A lower bound worked in full for HNAs with As–N–H at 180°, (3e, 3o)

The model geometry is Cs, with these bond lengths in Å: As–N 1.68; N–H 1.03. Angle: H–N–As 119°. From there the angle As–N–H is set to 180°. H is the Coulomb Hamiltonian of 3 electrons in the 3 natural orbitals of a ²A′ CASSCF/cc-pVDZ solution, with 19 inner orbitals (15 a′, 4 a″) kept full.

Orbitals (Cs labels; main atomic weights):
1 (a″): π(As–N); N 2p 56%, As 4p 43%
2 (a′): π*(As–N); As 4p 81%, N 2p 17%
3 (a″): π*(As–N); As 4p 56%, N 2p 44%

With E_pq = Σ_σ a†_pσ a_qσ, and leaving out the constant energy of the nuclei and inner orbitals, H = Σ h_pq E_pq + ½ Σ (pq|rs)(E_pq E_rs − δ_qr E_ps). The integrals below, rounded to whole millihartrees (mEh), define this finite model, whose lower bounds say nothing about the continuum. Those not related to them by permutation symmetry are zero.
h₁₁ = −1119, h₂₂ = −888, h₃₃ = −902, h₁₃ = −83
(11|11) = 427, (22|22) = 362, (33|33) = 417, (11|22) = 312, (11|33) = 412, (22|33) = 324
(12|12) = 10, (13|13) = 140, (23|23) = 15
(11|13) = 87, (12|23) = −6, (13|22) = −14, (13|33) = 71

Enclose its lowest doublet energy E by a trial state and a certificate short enough to check.

Energy bounds are rounded outwards (lower ones down, upper ones up), and floors on eigenvalues and the certificate's constant are rounded down. Gaps come from the printed energies.

The determinant Φ with occupations |210⟩ has E₀ = 2h₁₁ + h₂₂ + (11|11) + 2(11|22) − (12|12) = −2085. These orthogonal functions have its spin:
E₃₁²Φ/2, with coupling to Φ (13|13) = 140, lies −2h₁₁ + 2h₃₃ − (11|11) + (33|33) − 2(11|22) + 2(22|33) + (12|12) − (23|23) = 443 above it
On Φ and these, H − E₀ has the lower triangle [0; 140, 443]. The coefficients 1, −0.29 give E ≤ −2085 − 43.9437/1.0841 ≤ −2125.53. Full CI, which is numerically exact, gives E ≤ −2126.137, so the correlation energy E₀ − E is 41.137 mEh.

On 3 electrons, H is a sum over pairs of K = (h + h′)/2 + v, where h and h′ act on the pair's two electrons and v is their repulsion. A doublet has on average 1.5 singlet and 1.5 triplet pairs. Each costs at least K's lowest eigenvalue for its spin (the D condition). The normalized pair 11 has 2×(−1119)/2 + 427 = −692.0, and 12 has (−1119 − 888)/2 + 312 ± 10. Here are K's blocks, as rounded lower triangles, each with a floor on its eigenvalues that was proved by exact elimination.
Singlet 11, 13, 22, 33: [−692.0; 64.3, −458.5; 10.0, −8.5, −526.0; 140.0, 41.7, 15.0, −485.0] ≥ −767.7
Singlet 12, 23: [−681.5; −61.5, −556.0] ≥ −706.7
Triplet 12, 23: [−701.5; 49.5, −586.0] ≥ −719.9
Triplet 13: −738.5
So E ≥ −1.5×767.7 − 1.5×738.5 = −2259.3, a gap of 324% of the correlation energy.

Holes give the Q condition. The full shell has the Fock elements F₁₁ = −1119 + 427 + 2×312 − 10 + 2×412 − 140 = 606, F₂₂ = −888 + 362 + 2×312 − 10 + 2×324 − 15 = 721, F₃₃ = −902 + 417 + 2×412 − 140 + 2×324 − 15 = 832 and F₁₃ = 53, and the energy tr(h + F) = −750. Its 3 holes have −F for h and the same repulsion, and form 1.5 singlet and 1.5 triplet pairs.
Singlet 11, 13, 22, 33: [−179.0; 85.6, −167.0; 10.0, −8.5, −359.0; 140.0, 62.9, 15.0, −415.0] ≥ −482.6
Singlet 12, 23: [−341.5; −46.5, −437.5] ≥ −456.4
Triplet 12, 23: [−361.5; 34.5, −467.5] ≥ −477.8
Triplet 13: −447.0
So E ≥ −750 − 1.5×482.6 − 1.5×477.8 = −2190.6, a gap of 157%.

Subtracting squares first does better. Let γ_pq = ⟨E_pq⟩ and Γ_pq,rs = Σ_στ ⟨a†_pσ a†_qτ a_sτ a_rσ⟩ = Γ_qp,sr = Γ_rs,pq in a real state, so that ⟨H⟩ = Σ h_pq γ_pq + ½ Σ (pr|qs) Γ_pq,rs. ‖B‖² is ⟨B†B⟩ summed over any spin components, P†_pq = a†_p↑a†_q↓ + a†_q↑a†_p↓ (one term if p = q), and σ_pq = a†_p σ a_q with Pauli's matrices.
s₁ = ‖P†₁₃ + 0.77P†₁₁ + 0.22P†₃₃‖² = 2.6413 − 1.5929γ₁₁ − 1.0484γ₃₃ − 1.98γ₁₃ + 0.29645Γ₁₁,₁₁ + Γ₁₃,₁₃ + Γ₁₃,₃₁ + 0.0242Γ₃₃,₃₃ + 1.54Γ₁₁,₁₃ + 0.1694Γ₁₁,₃₃ + 0.44Γ₁₃,₃₃
s₂ = ‖σ₁₃ − 0.29σ₃₁ − 0.28σ₃₃ + 0.08σ₂₂‖² = 0.2523γ₁₁ + 0.0192γ₂₂ + 3.2352γ₃₃ + 0.4872γ₁₃ − 2.1682Γ₁₃,₁₃ − 1.0841Γ₁₃,₃₁ − 0.0192Γ₂₂,₂₂ + 0.0448Γ₂₃,₂₃ + 0.0896Γ₂₃,₃₂ − 0.2352Γ₃₃,₃₃ + 1.74Γ₁₁,₃₃ − 0.2272Γ₁₂,₂₃ − 0.1136Γ₁₂,₃₂ + 1.1928Γ₁₃,₃₃
s₃ = ‖P†₁₁ − 0.84P†₁₃ + 0.29P†₃₃‖² = 2.4953 − 1.7056γ₁₁ − 0.7897γ₃₃ + 2.1672γ₁₃ + 0.5Γ₁₁,₁₁ + 0.7056Γ₁₃,₁₃ + 0.7056Γ₁₃,₃₁ + 0.04205Γ₃₃,₃₃ − 1.68Γ₁₁,₁₃ + 0.29Γ₁₁,₃₃ − 0.4872Γ₁₃,₃₃

In ⟨H⟩ − 125.9s₁ − 52.9s₂ − 6.3s₃, these coefficients change:
constant: −2.6413×125.9 − 2.4953×6.3 ≥ −348.27
γ₁₁: −1119 + 1.5929×125.9 − 0.2523×52.9 + 1.7056×6.3 ≈ −921.06
γ₂₂: −888 − 0.0192×52.9 ≈ −889.02
γ₃₃: −902 + 1.0484×125.9 − 3.2352×52.9 + 0.7897×6.3 ≈ −936.17
γ₁₃: −166 + 1.98×125.9 − 0.4872×52.9 − 2.1672×6.3 ≈ 43.86
Γ₁₁,₁₁: 213.5 − 0.29645×125.9 − 0.5×6.3 ≈ 173.03
Γ₁₃,₁₃: 412 − 125.9 + 2.1682×52.9 − 0.7056×6.3 ≈ 396.35
Γ₁₃,₃₁: 140 − 125.9 + 1.0841×52.9 − 0.7056×6.3 ≈ 67
Γ₂₂,₂₂: 181 + 0.0192×52.9 ≈ 182.02
Γ₂₃,₂₃: 324 − 0.0448×52.9 ≈ 321.63
Γ₂₃,₃₂: 15 − 0.0896×52.9 ≈ 10.26
Γ₃₃,₃₃: 208.5 − 0.0242×125.9 + 0.2352×52.9 − 0.04205×6.3 ≈ 217.63
Γ₁₁,₁₃: 174 − 1.54×125.9 + 1.68×6.3 ≈ −9.3
Γ₁₁,₃₃: 140 − 0.1694×125.9 − 1.74×52.9 − 0.29×6.3 ≈ 24.8
Γ₁₂,₂₃: −12 + 0.2272×52.9 ≈ 0.02
Γ₁₂,₃₂: −28 + 0.1136×52.9 ≈ −21.99
Γ₁₃,₃₃: 142 − 0.44×125.9 − 1.1928×52.9 + 0.4872×6.3 ≈ 26.57
Sharing each, unrounded, among its equal moments gives new integrals, and a new K.
Singlet 11, 13, 22, 33: [−575.00; 8.93, −465.26; 10.00, −8.49, −524.98; 24.80, 34.30, 15.00, −500.91] ≥ −583.04
Singlet 12, 23: [−583.04; −0.02, −580.70] ≥ −583.05
Triplet 12, 23: [−603.04; 0.04, −601.22] ≥ −603.05
Triplet 13: at least −599.27
So E ≥ −348.27 − 1.5×583.05 − 1.5×603.05 = −2127.42, a gap of 3.1%, and with the short trial state −2127.42 ≤ E ≤ −2125.53.

What each square buys, with the weights optimized afresh each time:
square | E ≥ with those up to it | E ≥ with all but it
s₁ | −2172.6 | −2249.1
s₂ | −2129.1 | −2158.6
s₃ | −2127.4 | −2129.1

A semidefinite program over all squares of aa, a†a† and a†a (DQG) certifies −2126.411 (a gap of 0.67%, in 0.01 s). Adding T1 and T2′, the sums of two squares of cubic operators whose three-electron terms cancel, gives −2126.138 (exact but for rounding).